Sums of squares for a spin-½ chain with XIZ, XX and XZ terms

Each site n ∈ ℤ has a spin ½, with Pauli matrices Xₙ, Yₙ, Zₙ, and

H = Σₙ [−XₙZₙ₊₂ − XₙXₙ₊₁ + 1.5 XₙZₙ₊₁].

Bound the ground-state energy per site, e, by writing H as a constant plus squares.

Bounds are rounded outwards (lower ones down, upper ones up), but values after ≈ are rounded to the nearest. Gaps come from the printed numbers.

Term by term, e ≥ −3.5. Anticommuting terms do better: (−X₁Z₃ − X₃X₄ + 1.5X₃Z₄)² = 4.25, so e ≥ −√4.25 ≥ −2.062.

A square A†A has a nonnegative mean, and a Pauli string's lies in [−1, 1]. Write ≃ for equality once summed over translates.
A = 6 − 3X₁X₂ + 2X₁Z₂ + Z₁Z₂ + 4X₂Z₃ − 3X₁Z₃ has A†A = 75 − 60X₁X₂ + 24X₁Z₂ + 6Y₁Y₂ + 12Z₁Z₂ + 66X₂Z₃ − 12Z₂Z₃ − 60X₁Z₃ ≃ 75 − 60X₁X₂ + 90X₁Z₂ + 6Y₁Y₂ − 60X₁Z₃.
The summand of H is then ≃ (1/60) A†A − 5/4 − (1/10) Y₁Y₂, so e ≥ −5/4 − 1/10 = −27/20 ≈ −1.3500.

A better choice:
B = 7 + 2iY₂ − 9X₁X₂ + 7X₂Z₃ − 8X₁Z₃ has B†B = 247 − 238X₁X₂ + 36X₁Z₂ + 242X₂Z₃ − 28Z₂Z₃ − 238X₁Z₃ ≃ 247 − 238X₁X₂ + 278X₁Z₂ − 28Z₁Z₂ − 238X₁Z₃.
C = 7Y₂ + 11iX₁X₂ − 5iY₁Y₂ + 7iX₁Z₃ has C†C = 244 + 154X₁Z₂ + 110Z₁Z₂ + 154X₂Z₃ ≃ 244 + 308X₁Z₂ + 110Z₁Z₂.
The summand of H is then ≃ 0.0042 B†B + 0.00107 C†C − 1.29848 − 0.0004 X₁X₂ + 0.00284 X₁Z₂ − 0.0001 Z₁Z₂ − 0.0004 X₁Z₃, so e ≥ −1.29848 − 0.0004 − 0.00284 − 0.0001 − 0.0004 = −1.30222.

Matrix-product states of bond dimension χ give e ≤ −1.140 (χ = 2), −1.159 (χ = 4) and −1.161 (χ = 8 to 32). From its unrounded means, the best has ⟨B†B⟩ = 24.8 and ⟨C†C⟩ = 32. With their weights these contribute 0.104 + 0.034 = 0.138 to its excess of about 0.141 over −1.30222, and the leftover strings the rest. The best product state found has −1.059, which puts the correlation energy at about 0.102. Gaps to −1.161 below are fractions of that.

A semidefinite program finds the best squares built from all strings, of limited length, in a window of sites, with leftover terms of H bounded by their size:

most factors | most sites spanned | window | strings | e ≥ | gap | time
1 | 1 | 4 | 13 | −1.834 | 660% | 0.02 s
1 | 1 | 12 | 37 | −1.834 | 660% | 0.03 s
2 | 2 | 4 | 40 | −1.351 | 186% | 0.03 s
2 | 2 | 10 | 112 | −1.338 | 174% | 0.1 s
2 | 3 | 6 | 100 | −1.244 | 81% | 0.1 s
3 | 3 | 4 | 112 | −1.289 | 125% | 0.08 s
3 | 3 | 6 | 208 | −1.211 | 49% | 0.7 s
2 | 3 | 10 | 184 | −1.238 | 75% | 0.9 s
3 | 3 | 8 | 304 | −1.192 | 30% | 4 s
3 | 4 | 6 | 397 | −1.211 | 49% | 4 s

So −1.192 ≤ e ≤ −1.161. The lower bound comes from the row (3, 3, 8), by a separate certificate that is not printed.

uncertified mean | best row's optimum | trial state
XₙZₙ₊₂ | 0.122 | 0.135
XₙXₙ₊₁ | 0.251 | 0.223
XₙZₙ₊₁ | −0.545 | −0.536
ZₙZₙ₊₁ | −0.413 | −0.426